Sturm sequences for 13 bosons that pair into molecules

Atoms a and molecules b are bosons with a†a + 2b†b = 13, and H = Ub†²b² + δb†b + g(b†a² + h.c.). Enclose the two lowest levels E₀ and E₁ for
  (a) U = 2, δ = −3, g = 2
  (b) U = 3, δ = 1, g = 3
  (c) U = 1, δ = 2, g = 2
  (d) U = −2, δ = −6, g = 3

Bounds are rounded outwards (lower ones down, upper ones up), and square roots are rounded up. Percentages come from the rounded numbers as printed, and are rounded up.

(a) In the states with k molecules, for k = 0 to 6, H is tridiagonal, and the squared element from k to k + 1 is cₖ = g²(k + 1)(13 − 2k)(12 − 2k). The diagonal is d = (0, −3, −2, 3, 12, 25, 42), and c = (624, 880, 864, 672, 400, 144). With √c ≤ (25, 29.7, 29.4, 26, 20, 12), Gershgorin gives E₀ ≥ −61.1. Gaussian elimination writes H − E as a sum of squares, weighted by the pivots q₀ = d₀ − E and qₖ₊₁ = dₖ₊₁ − E − cₖ/qₖ. By Sylvester's law of inertia, as many are negative as there are levels below E. They are exact fractions, shown rounded:
E | pivots (rounded) | levels below E
−49.5 | 49.50, 33.89, 21.54, 12.38, 7.23, 19.17, 83.99 | 0
−49.4 | 49.40, 33.77, 21.34, 11.91, 4.99, −5.75, 116.45 | 1
−24.5 | 24.50, −3.97, 244.20, 23.96, 8.46, 2.19, 0.84 | 1
−24.4 | 24.40, −4.17, 233.24, 23.70, 8.04, −0.35, 479.19 | 2
So −49.5 < E₀ < −49.4 and −24.5 < E₁ < −24.4. E₁ − E₀ is 25 to within 0.4%.

(b) The diagonal is d = (0, 1, 8, 21, 40, 65, 96), and c = (1404, 1980, 1944, 1512, 900, 324). With √c ≤ (37.5, 44.5, 44.1, 38.9, 30, 18), Gershgorin gives E₀ ≥ −81.
E | pivots (rounded) | levels below E
−65 | 65.00, 44.40, 28.41, 17.56, 18.91, 82.40, 157.07 | 0
−64 | 64.00, 43.06, 26.02, 10.29, −42.95, 149.95, 157.84 | 1
−26 | 26.00, −27.00, 107.33, 28.89, 13.66, 25.12, 109.10 | 1
−25 | 25.00, −30.16, 98.65, 26.29, 7.50, −30.06, 131.78 | 2
So −65 < E₀ < −64 and −26 < E₁ < −25. E₁ − E₀ is 39 to within 2.6%.

(c) The diagonal is d = (0, 2, 6, 12, 20, 30, 42), and c = (624, 880, 864, 672, 400, 144). With √c ≤ (25, 29.7, 29.4, 26, 20, 12), Gershgorin gives E₀ ≥ −53.1.
E | pivots (rounded) | levels below E
−43 | 43.00, 30.49, 20.14, 12.09, 7.43, 19.17, 77.49 | 0
−42.9 | 42.90, 30.35, 19.91, 11.50, 4.48, −16.36, 93.70 | 1
−19 | 19.00, −11.84, 99.31, 22.30, 8.87, 3.88, 23.90 | 1
−18.9 | 18.90, −12.12, 97.53, 22.04, 8.41, 1.35, −45.91 | 2
So −43 < E₀ < −42.9 and −19 < E₁ < −18.9. E₁ − E₀ is 24 to within 0.5%.

(d) The diagonal is d = (0, −6, −16, −30, −48, −70, −96), and c = (1404, 1980, 1944, 1512, 900, 324). With √c ≤ (37.5, 44.5, 44.1, 38.9, 30, 18), Gershgorin gives E₀ ≥ −118.
E | pivots (rounded) | levels below E
−112.8 | 112.80, 94.35, 75.82, 57.16, 38.35, 19.33, 0.04 | 0
−112.7 | 112.70, 94.24, 75.69, 57.02, 38.18, 19.13, −0.24 | 1
−96.4 | 96.40, 75.84, 54.29, 30.59, −1.02, 905.98, 0.04 | 1
−96.3 | 96.30, 75.72, 54.15, 30.40, −1.44, 653.05, −0.20 | 2
So −112.8 < E₀ < −112.7 and −96.4 < E₁ < −96.3. E₁ − E₀ is 16.4 to within 0.7%.